Weighted clusters for the spin-1/2 XXZ model on the stacked Union Jack lattice, J = (1, 1, 1, 1), Δ = 3

Spins 1/2 sit on the infinite stacked Union Jack lattice (identical layers directly above each other). Its 3D cell has two sites (A, B), and A(1,0,0) is A shifted by (1,0,0) cells. Each cell's eight bonds form four symmetry classes:
class 1, J₁ = 1: A–A(1,0,0), A–A(0,1,0) (in a layer, making sheets)
class 2, J₂ = 1: A–B, A–B(1,0,0), A–B(0,−1,0), A–B(1,−1,0) (in a layer, making sheets)
class 3, J₃ = 1: A–A(0,0,1) (between layers, making chains)
class 4, J₄ = 1: B–B(0,0,1) (between layers, making chains)
H = Σ J (SˣᵢSˣⱼ + SʸᵢSʸⱼ + Δ SᶻᵢSᶻⱼ) counts each bond once, with Δ = 3 and ħ = 1. Bound the ground-state energy per site, e.

Bounds are rounded outwards (lower ones down, upper ones up). Unless stated otherwise, gaps and percentages come from the printed numbers.

Let t₁, t₂, t₃, t₄ be the means of ⟨SˣSˣ + SʸSʸ⟩ over each class and z₁, z₂, z₃, z₄ those of ⟨SᶻSᶻ⟩ over each class. Then e = t₁ + 2t₂ + 0.5 t₃ + 0.5 t₄ + 3z₁ + 6z₂ + 1.5 z₃ + 1.5 z₄. One bond splits by its total Sᶻ, with levels −1.25, −0.25, 0.75. Term by term, e ≥ −4 × 1.25 = −5.0000.

Any state bounds e from above. These repeat a unit along the given cell vectors, perhaps with commuting or disjoint gates on top, so that interval arithmetic can evaluate them on the infinite lattice.
optimized unit | repeated by | e ≤
four unentangled spins | (1,0,0) (0,1,0) (0,0,2) | −1.5 + 10⁻⁶
four spins with 16 commuting gates exp(−iθSᶻSᶻ), one a bond, in local axes | (1,0,0) (0,1,0) (0,0,2) | −1.5884
one 16-site cluster | (1,0,2) (1,0,−2) (0,2,0) | −1.5540
one 16-site cluster joined by three 4-site and two 2-site gates | (2,0,0) (0,2,0) (0,0,2) | −1.5716

For Anderson's cluster bound, spread one cell's total couplings, 2 for t₁, 4 for t₂, 1 for t₃, 1 for t₄, 6 for z₁, 12 for z₂, 3 for z₃ and 3 for z₄, over the matching terms in a cluster, to make an operator W. Averaged over its symmetry copies, ⟨W⟩ = 2e in the ground state, so e ≥ λ/2 for its lowest eigenvalue λ. The weights can be tuned, and other terms added with weights that cancel over equivalent places, since neither changes that average. These are five of 32 clusters tried with tuned weights, each the best trade-off of bound and simplicity in its size range, except IV, picked as a weaker contrast:
I, a class-4 bond with five of its ten neighbours: B, B(0,0,1), A(−1,1,0), A(−1,0,0), A(0,1,0), A, A(−1,1,1)
II, a class-2 bond with seven of its twelve neighbours: A, B, A(−1,1,0), A(−1,0,0), A(0,1,0), A(0,0,1), A(0,0,−1), B(0,0,1), B(0,0,−1)
III, a class-2 bond with ten of its twelve neighbours: A, B, A(−1,1,0), B(1,−1,0), A(−1,0,0), A(0,1,0), A(0,0,1), A(0,0,−1), B(0,0,1), B(0,0,−1), A(1,0,0), A(0,−1,0)
IV, a class-4 bond with its ten neighbours: B, B(0,0,1), B(0,0,−1), B(0,0,2), A, A(−1,0,0), A(0,1,0), A(0,0,1), A(−1,1,0), A(−1,0,1), A(0,1,1), A(−1,1,1)
V, a class-2 bond with its twelve neighbours: A, B, A(−1,1,0), B(1,−1,0), A(−1,0,0), A(0,1,0), B(1,0,0), B(0,−1,0), A(1,0,0), A(0,−1,0), A(0,0,1), A(0,0,−1), B(0,0,1), B(0,0,−1)

The table has certified lower bounds on e, with the number of free weights in brackets. The gap is from a row's best bound to the best trial state's energy, relative to that energy's magnitude, 1.5884.
cluster | sites | bonds by class | equal weights | tuned weights | added pair terms | added four-site terms | gap | seconds
I | 7 | 4+5+1+1 | −2.1456 | −1.9685 (8) | −1.9450 (16) | −1.9291 (81) | 21% | 0.6
II | 9 | 4+6+2+2 | −2.2263 | −1.7665 (8) | −1.7554 (16) | −1.7379 (110) | 9.4% | 3
III | 12 | 6+9+2+2 | −2.2252 | −1.7178 (14) | −1.7126 (32) | not run | 7.8% | 3
IV | 12 | 8+8+4+3 | −1.8220 | −1.8126 (2) | −1.8087 (4) | −1.8031 (30) | 14% | 3
V | 14 | 6+15+2+2 | −2.1975 | −1.6942 (20) | −1.6858 (50) | not run | 6.1% | 17
On V, tuned weights close 83% of the gap from −2.1975 and added pair terms 1.4%. The 9 sites of II beat the 12 of IV by 0.0652.

Number the sites of II from 1 to 9. Each row's terms share its weight evenly.
for | terms | equal weight | mean in a ground state of that W | tuned weight
t₁ | 1–4, 1–5 | 1 | −0.078 | 1.75
t₁ | 3–4, 3–5 | 1 | −0.161 | 0.25
t₂ | 1–2 | 2/3 | −0.131 | 1.44
t₂ | 2–3 | 2/3 | −0.113 | 0.73
t₂ | 2–4, 2–5 | 4/3 | 0.011 | 1.53
t₂ | 6–8, 7–9 | 4/3 | −0.251 | 0.3
t₃ | 1–6, 1–7 | 1 | −0.091 | 1
t₄ | 2–8, 2–9 | 1 | −0.144 | 1
z₁ | 1–4, 1–5 | 3 | −0.187 | 3.78
z₁ | 3–4, 3–5 | 3 | −0.217 | 2.22
z₂ | 1–2 | 2 | −0.207 | 4.02
z₂ | 2–3 | 2 | −0.175 | 2.31
z₂ | 2–4, 2–5 | 4 | 0.158 | 5.94
z₂ | 6–8, 7–9 | 4 | −0.235 | −0.27
z₃ | 1–6, 1–7 | 3 | −0.204 | 3
z₄ | 2–8, 2–9 | 3 | −0.199 | 3
Equal weights let z₂ be −0.235 on 6–8 but 0.158 on the equivalent 2–4. Tuning gives these two terms the weights −0.14 and 3.0, and both means become −0.076 in a mixture of the tuned W's lowest states. For total Sᶻ = 1/2, 3/2, 5/2, 7/2, 9/2, W's lowest levels are −3.5328, −3.5331, −3.5320, −1.9106, 6.0000. With these rounded weights, interval Cholesky factorization proves W ≥ −3.5332, so e ≥ −1.7666. The table's −1.7665 comes from a separate certificate, with the weights tuned to seven decimals.

That optimum still tells apart operators that the lattice makes equivalent. Added terms equalize the sets (a), (b) and (c) in turn, each the best of up to four tried, using five of the eight further free weights.
set | added terms | mean just before its turn | weight
(a) | SˣSˣ + SʸSʸ on 1–3 | 0.079 | −0.359
(a) | SˣSˣ + SʸSʸ on 4–5 | 0.196 | 0.359
(b) | Sᶻ₁Sᶻ₃ | 0.107 | −0.176
(b) | Sᶻ₄Sᶻ₅ | 0.160 | 0.176
(c) | SˣSˣ + SʸSʸ on 1–8, 1–9 | 0.042 | −0.141
(c) | SˣSˣ + SʸSʸ on 2–6, 2–7 | 0.047 | 0.163
(c) | SˣSˣ + SʸSʸ on 3–8, 3–9 | 0.055 | 0.147
(c) | SˣSˣ + SʸSʸ on 4–8, 4–9, 5–8, 5–9 | 0.029 | −0.169
The 16 earlier weights are now 1.638, 0.362, 1.372, 0.737, 1.651, 0.24, 1, 1, 4.224, 1.776, 4.096, 1.983, 5.954, −0.033, 3, 3. With this rounding, W ≥ −3.5124, so e ≥ −1.7562, a gain of 0.0104. With unrounded weights, the three steps bring 60.5%, 27.4% and 12.1% of the gain. The table's −1.7554 comes from a separate certificate, with all 16 free weights tuned to seven decimals.

The best lower bound is the table's entry for V with added pair terms, whose certificate isn't printed. So −1.6858 ≤ e ≤ −1.5884, which is 0.0884 to 0.1858 below the unentangled state's −1.5. Diagonalizing 14 sites with periods (1,1,−2) (1,0,2) (1,−1,−1) gives an uncertified −1.2975, which the upper bound rules out for the infinite lattice.
uncertified mean | optimum of cluster V | best trial state | difference × coefficient in e
t₁ | −0.0618 | 0.0038 | 0.0656
t₂ | −0.0554 | −0.0450 | 0.0208
t₃ | −0.1444 | −0.1111 | 0.0167
t₄ | −0.1828 | −0.0334 | 0.0747
z₁ | −0.1013 | 0.2159 | 0.9516
z₂ | −0.0693 | −0.2292 | −0.9594
z₃ | −0.2070 | −0.2283 | −0.0320
z₄ | −0.2129 | −0.2402 | −0.0410
The last column adds up to 0.0970, which differs from cluster V's gap of 0.0974 owing to rounding.

Retuning cluster III, without added terms, at other values of Δ gives these bounds, beside some of its uncertified means:
Δ | e ≥ | z₁ | z₂ | z₃ | z₄
0 | −0.7104 | −0.02 | −0.03 | −0.06 | −0.07
1 | −0.9262 | −0.05 | −0.07 | −0.12 | −0.12
2 | −1.2936 | −0.10 | −0.07 | −0.18 | −0.16
4 | −2.1711 | −0.10 | −0.07 | −0.22 | −0.22
5 | −2.6403 | −0.09 | −0.08 | −0.23 | −0.23
7 | −3.6027 | −0.07 | −0.09 | −0.24 | −0.24
Used as a trial state at another Δ, the original ground state has energy e + (z₁ + 2z₂ + 0.5 z₃ + 0.5 z₄)(Δ − 3), which can't be below that row's bound. Since e ≤ −1.5884, Δ = 7 gives z₁ + 2z₂ + 0.5 z₃ + 0.5 z₄ ≥ (−3.6027 + 1.5884)/4 ≥ −0.504 and Δ = 1 gives z₁ + 2z₂ + 0.5 z₃ + 0.5 z₄ ≤ (−0.9262 + 1.5884)/(−2) ≤ −0.331.